A ground-state bootstrap for a spin-½ chain of period two with XYY, ZX and X terms

Each cell n ∈ ℤ has two spins ½, with Pauli matrices (Xₙ, Yₙ, Zₙ) and (X′ₙ, Y′ₙ, Z′ₙ), and

H = Σₙ [−X′ₙYₙ₊₁Y′ₙ₊₁ − 0.5 ZₙX′ₙ − X′ₙ − Xₙ].

Without a trial state, bound ⟨ZₙX′ₙ⟩ and the energy per cell, e, in every translation-invariant ground state.

Bounds are rounded outwards (lower ones down, upper ones up). Widths and percentages come from the printed bounds.

A ground state is stationary and no local operator A can lower its energy, so ⟨[H, A]⟩ = 0 and ⟨A†[H, A]⟩ ≥ 0. For example,

[H, Xₙ] = 2i(−0.5YₙX′ₙ + X′ₙ₋₁ZₙY′ₙ),
[H, Zₙ] = 2i(Yₙ − X′ₙ₋₁XₙY′ₙ),
[H, X′ₙ] = 2i(X′ₙ₋₁YₙZ′ₙ),
[H, Z′ₙ] = 2i(Y′ₙ + 0.5ZₙY′ₙ − X′ₙ₋₁YₙX′ₙ + Y′ₙYₙ₊₁Y′ₙ₊₁).

A semidefinite program over locally translation-invariant density matrices on four spins (ordered 1, 1′, 2, …) gives only ⟨ZₙX′ₙ⟩ ≥ −1. Each line adds one equation, or the real part of one inequality, rescaled and with its strings translated to the origin. It was picked for its gain and brevity, from up to 12 violated ones tried at that step. Its value at the previous optimum and the program's new bound follow. Any last steps that gained almost nothing are left out.
- A = 2Y₁ + iZ₁: ⟨5X₁ + 2Z₁X′₁ + X′₁Y₂Y′₂⟩ ≥ 4 (was −2.00), and now ⟨ZₙX′ₙ⟩ ≥ −0.455.
- A = X′₁ + 2iY′₁ − 2Z′₁: ⟨4Z₁ − 8X′₁ − 2Z′₁ + 8Y₁Y′₁ − 4Z₁X′₁ − Z₁Z′₁ − 13X′₁Y₂Y′₂ − 2Z′₁Y₂Y′₂⟩ ≤ −8 (was −4.09), and now ⟨ZₙX′ₙ⟩ ≥ −0.412.
- A = Y₁: ⟨2Z₁ − X₁X′₁⟩ = 0 (was −1.25), and now ⟨ZₙX′ₙ⟩ ≥ −0.308.
- A = Y₁X′₁: ⟨X₁ − 2Z₁X′₁ + 2X′₁Z′₂⟩ = 0 (was 1.18), and now ⟨ZₙX′ₙ⟩ ≥ −0.227.

Starting afresh from ⟨ZₙX′ₙ⟩ ≤ 1:
- A = Y₁X′₁: ⟨X₁ − 2Z₁X′₁ + 2X′₁Z′₂⟩ = 0 (was −2.00), and now ⟨ZₙX′ₙ⟩ ≤ 0.833.

Starting afresh from e ≤ 2.388:
- A = X₁ − 2iY₁ + 2Z₁: ⟨16X₁ − 4Z₁ + 4X′₁ − 2X₁X′₁ + 5Z₁X′₁ + 10X′₁Y₂Y′₂⟩ ≥ 16 (was −26.63), and now e ≤ −0.105.
- A = 3Y′₁ + iZ′₁: ⟨3Z₁ − 10X′₁ + 6Y₁Y′₁ − 5Z₁X′₁ − 11X′₁Y₂Y′₂⟩ ≤ −6 (was 6.63), and now e ≤ −0.431.
- A = Y₁ + iZ₁: ⟨4X₁ + Z₁X′₁ + 2X′₁Y₂Y′₂⟩ ≥ 4 (was 3.39), and now e ≤ −0.601.

The state may be averaged over complex conjugation and over the Pauli strings that commute with H, which settles many equations. With the remaining ones that fit the window (for single strings A within it), and the inequalities of all A on k adjacent spins, the bounds are as follows. Widths are those of e, relative to the estimate |e| ≈ 2.35772 from the trial state below.

spins | k | equations | ⟨ZₙX′ₙ⟩ | e | width / |e| | time
4 | 1 | 26 | 0.020 to 0.833 | −2.388 to −0.797 | 67% | 0.1 s
5 | 2 | 66 | 0.516 to 0.676 | −2.3680 to −2.093 | 12% | 1 s

A matrix-product state of bond dimension 16 has ⟨ZₙX′ₙ⟩ = 0.5206 and proves e ≤ −2.35772. On five spins:

conditions | ⟨ZₙX′ₙ⟩
equations only | −0.833 to 0.833
equations, k = 1 | 0.030 to 0.833
equations, k = 2 | 0.516 to 0.676
e ≤ −2.35772 only | 0.389 to 0.684
equations, k = 2, e ≤ −2.35772 | 0.518 to 0.538

The interval from commutators, of width 0.160, is 1.8 times narrower than the one from the trial energy, of width 0.295. On five spins positivity alone gives e ≥ −2.3724, and commutators raise that to −2.3680, closing about 30% of its gap to −2.35772. Without a trial state, the best bounds are 0.516 ≤ ⟨ZₙX′ₙ⟩ ≤ 0.676 and −2.3680 ≤ e ≤ −2.093. They come from the first table's row for five spins. The programs' certificates are not printed.